Temple and Schur bounds for V₅ as an edge-capped square

Sites 1, 2 are V⁴⁺ (s = 1/2); sites 3, 4, 5 are V³⁺ (s = 1). H = Σ J Sᵢ·Sⱼ over 6 bonds (model values, cm⁻¹):
J = 60 on 1–5, 2–5
J = 30 on 3–4
J = 20 on 1–2, 1–4, 2–3
Bound E(S), the lowest energy of total spin S, and find the ground state's spin.

Bounds are rounded outwards (lower ones down, upper ones up), and the squared elements w and the terms of Schur's sum are rounded up. Errors and differences come from the printed numbers.

With S(…) summing spins, H is H₀ = 20 S₁·S₂ + 60 S(1,2)·S₅ + 30 S₃·S₄ plus V = 20 S₁·S₄ + 20 S₂·S₃. If S(1,2), S(1,2,5) and S(3,4) have spins a, b and c, H₀ has Kambe's levels ε = −20 a(a+1) + 30 b(b+1) + 15 c(c+1) − 135. Piece by piece,
  20 S₁·S₄ ≥ −20×(1/2)×(1 + 1) = −20
  20 S₂·S₃ ≥ −20×(1/2)×(1 + 1) = −20
So V ≥ −20 − 20 = −40.

By Weyl, a sector's nth level is at least its nth ε − 40; ρ is this bound for n = 2. Its first Kambe state has ⟨H⟩ = η ≥ E, where each bond of V adds J × projection factors × the dot product of the groups it joins. V's squared elements w to other states follow from 6j symbols, and only nonzero ones are listed. Temple gives E ≥ η − Σw/(ρ − η) if η < ρ. The Schur complement gives E ≥ L if L < ρ and Σ w/(ε − 40 − L) ≤ η − L.

S = 0, 4 multiplets: (a, b, c) = (1, 0, 0) at ε = −175, (1, 1, 1) at −85, (0, 1, 1) at −45, (1, 2, 2) at 95.
  η = −175 + 0 + 0 = −175, and ρ = −125.
  To (0, 1, 1) at −45: w = (20 + 20)²×1/6 < 266.7
  Temple: E ≥ −175 − 266.7/50 ≥ −180.34.
  Schur: L = −177.88 works, as 266.7/92.88 ≤ 2.872 ≤ 2.88.

S = 1, 9 multiplets: (a, b, c) = (1, 0, 1) at ε = −145, (1, 1, 0) at −115, (1, 1, 1) at −85, (0, 1, 0) at −75, …
  η = −145 + 0 + 0 = −145, and ρ = −155.
  To (1, 1, 1) at −85: w = (20 + 20)²×1/12 < 133.4
  To (0, 1, 0) at −75: w = (20 + 20)²×1/18 < 88.89
  To (0, 1, 2) at 15: w = (20 + 20)²×5/72 < 111.2
  Temple fails, as η ≥ ρ.
  Schur: L = −155.01 works, as 133.4/30.01 + 88.89/40.01 + 111.2/130.01 ≤ 4.446 + 2.222 + 0.856 = 7.524 ≤ 10.01. Only L < ρ stops L from rising, although V doesn't couple the first state to the second.

Diagonalization certifies −177.04087 ≤ E(0) ≤ −177.04086. Errors from that upper end, relative to η − E ≈ −175 + 177.04086 = 2.04086, with Schur and Ritz keeping the lowest Kambe states exactly:
  Weyl: ≥ −215 (1860%)
  Temple: ≥ −180.34 (162%)
  1 to 2 states: ≥ −177.88 (41%), ≤ −175 (100%)
  3 states: ≥ −177.04178 (0.045%), ≤ −177.019 (1.1%)

For other spins Weyl gives E(2) ≥ −125 from (1, 0, 2), E(3) ≥ −65 from (1, 1, 2), E(4) ≥ 55 from (1, 2, 2). So S = 0 is lowest, by between −155.01 + 177.04086 = 22.03086 and −145 + 177.04087 = 32.04087 cm⁻¹.